Free energy of the Ising ferromagnet on the triangular lattice with third neighbours

The infinite triangular lattice with third neighbours has a site at each integer (x,y). Bonds join sites that differ by (1,0), (0,1), (2,0), (1,−1), (0,2) or (2,−2). Each site has a spin + or −, and δᵢⱼ is 1 for equal spins and 0 otherwise. The Boltzmann weight has a factor (5/4)^δᵢⱼ for each bond. Up to a shift of the energy's zero, that is H = −ΣJσᵢσⱼ with βJ = 0.112. Z sums these weights on a box of N sites with free boundaries. Bound p = lim (ln Z)/N, which is −βf per site.

Bounds are rounded outwards (lower ones down, upper ones up). Gaps and percentages come from the printed numbers.

Give the states +, − independent probabilities (8/9, 1/9) on every site. By Gibbs–Bogoliubov, p is at least any state's entropy plus its mean log weight, here 0.34883 + (130/27) ln(5/4), so p ≥ 1.4232.

Order the sites by y, then x, and write the weight as a product of one factor W per site, which depends on that site and on a few earlier ones, its shield. Summing over the last site turns its W into a number R(shield), and so on backwards, so each site multiplies Z by between min R and max R. Moving a positive factor from some sites in one W to their translates in another leaves p unchanged, and can make R more even. Site 0 is the origin, and its shield is the first k of 1, 2, … = (−1,0), (−2,0), (1,−1), (0,−1), (2,−2), (0,−2), (2,−1), (3,−1), (3,−2), (−1,−1), (4,−2), (1,−2), (4,−1), (−3,0). Shield states are listed up to reversing all spins.

With nothing moved, only the sites that interact with site 0 matter.
W = (5/4)^(δ₀₁ + δ₀₂ + δ₀₃ + δ₀₄ + δ₀₅ + δ₀₆), so R(++++++) = 3.815 + 1 = 4.815, R(+++++−) = R(++++−+) = R(+++−++) = R(++−+++) = R(+−++++) = R(+−−−−−) = 3.052 + 1.250 = 4.302, R(+++−−−) = R(++−+−−) = R(++−−+−) = R(++−−−+) = R(+−++−−) = R(+−+−+−) = R(+−+−−+) = R(+−−++−) = R(+−−+−+) = R(+−−−++) = 2×1.953 = 3.906, and otherwise R = 4.004.
Hence, rounding outwards, 3.906 ≤ e^p ≤ 4.815, and 1.362 ≤ p ≤ 1.572.

Next, arbitrary moved factors are optimized for each side separately, the lower one by a local search, which tries breaking the symmetry only up to k = 13. The upper bound is then the Markov entropy decomposition, which replaces the entropy per site by that of a site given its shield. Gaps are relative to Δ = p − 1.3626, the gain over uniformly random states, which is 0.0784 at the midpoint of the best bounds.
k | shield states | p ≥ | p ≤ | gap/Δ | time
6 | 32 | 1.427 | 1.516 | 114% | 0.2 s
7 | 64 | 1.429 | 1.481 | 66% | 0.2 s
8 | 128 | 1.429 | 1.477 | 61% | 0.3 s
9 | 256 | 1.430 | 1.471 | 52% | 0.6 s
10 | 512 | 1.430 | 1.469 | 50% | 1 s
11 | 1,024 | 1.431 | 1.462 | 40% | 4 s
12 | 2,048 | 1.432 | 1.452 | 26% | 8 s
13 | 4,096 | 1.432 | 1.450 | 23% | 27 s
14 | 8,192 | 1.432 | 1.450 | 23% | 26 s

Adding (2,−1) at k = 7 divides the gap by 1.7, while adding (−3,0) at k = 14 doesn't change it to the digits shown. The table's best lower bound uses factors that break the symmetry as the product state does. The symmetric ones found give only 1.408. The Bethe approximation, 1.4308, lies 1.5% of Δ below the best lower bound. At k = 10, the upper bound is 1.572 with nothing moved, no better with one-site factors, 1.472 with pairs, no better with triples and 1.469 with four-site factors, as with all factors.

The local distribution that attains the k = 14 upper bound has, uncertified, ⟨δᵢⱼ⟩ = 0.724, against 0.802 in the product state. With the weight (5/4)^(δᵢⱼ) changed to w^(δᵢⱼ), the bounds on p are these.
w | product state ≥ | k = 10 ≥ | k = 10 ≤
8/7 | 1.093 | 1.101 | 1.123
6/5 | 1.246 | 1.259 | 1.302
5/4 | 1.423 | 1.430 | 1.469
4/3 | 1.761 | 1.763 | 1.778
3/2 | 2.440 | 2.44096 | 2.44184
2 | 4.158 | 4.1591282 | 4.1591300